Sharing out the kinetic energy in LiHeH⁵⁺ as a bent triatomic

Nuclei 1–3, of charges 3, 2, 1, are fixed in the xy plane with R₁₂ = 0.8, R₂₃ = 0.8 and an angle of 75° at 2, which the x axis bisects. An electron in ℝ³, at distances r₁, r₂, r₃ from them, has H = −½Δ − 3/r₁ − 2/r₂ − 1/r₃ in atomic units. How well do fragments of fewer than 3 nuclei bound its ground energy E from below?

Bounds are rounded outwards (lower ones down, upper ones up). Gaps, and the percentages of them closed, come from the printed bounds.

The point group is Cs, and no two sites are equivalent. The distances are
site | to 1 | to 2 | to 3
1 | 0 | 0.8 | 0.974
2 | 0.8 | 0 | 0.8
3 | 0.974 | 0.8 | 0

If H is an average of Hamiltonians with charges on fewer sites, E is at least the average of their ground energies, since H's ground state is a trial state for each of these fragments. Single atoms do best with charge 6 each and the weights 1/2, 1/3 and 1/6, which gives E ≥ −18. For more sites, a search with linear programs picks weights, and charges in steps of 0.5. Pairs are certified in spheroidal coordinates.

With nearest-neighbour pairs:
−½Δ − 4/r₁ − 2/r₂ (sites 0.8 apart) ≥ −10.599, weight 3/4
−½Δ − 2/r₂ − 4/r₃ (sites 0.8 apart) ≥ −10.599, weight 1/4
The charges add up: (3/4)(4) = 3 on {1}; (3/4)(2) + (1/4)(2) = 2 on {2}; (1/4)(4) = 1 on {3}. So E ≥ −(3/4)(10.599) − (1/4)(10.599) ≥ −10.599.

With all pairs:
−½Δ − 3/r₁ − 3/r₂ (sites 0.8 apart) ≥ −9.119, weight 2/3
−½Δ − 3/r₁ − 3/r₃ (sites 0.974 apart) ≥ −8.303, weight 1/3
The charges add up: (2/3)(3) + (1/3)(3) = 3 on {1}; (2/3)(3) = 2 on {2}; (1/3)(3) = 1 on {3}. So E ≥ −(2/3)(9.119) − (1/3)(8.303) ≥ −8.847.

All 3 nuclei together, with 12 Sturmian shells each, give −8.369 ≤ E ≤ −8.350 in 2.6 s. Gaps are measured from −8.350.
fragments | site sets tried | lower | gap/(−E) | previous gap closed | added time
atoms | 3 | −18 | 116% | – | –
nearest-neighbour pairs | 2 | −10.599 | 27% | 77% | 0.2 s
all pairs | 3 | −8.847 | 6.0% | 78% | 0.1 s

By weight, the chosen pairs are 0.858 apart, against 0.858 over all 3 pairs. Searching again without one pair takes −8.847 to −13.536 for {1,2} and −10.599 for {1,3}. The pair bound lets each fragment choose its own state, with these uncertified moments:
state | ⟨−½Δ⟩ | ⟨1/r⟩ at 1 | ⟨1/r⟩ at 2 | ⟨1/r⟩ at 3
{1,2}, charges 3, 3 | 4.81 | 2.32 | 2.32 | –
{1,3}, charges 3, 3 | 4.33 | 2.10 | – | 2.10
all 3 | 4.4 | 2.75 | 1.66 | 1.19

The nuclei repel by at least 13.08, so the −10.599 from nearest-neighbour pairs, unlike the atoms' bound, puts this geometry above −4.5, the energy of Li²⁺ and 2 distant bare nuclei.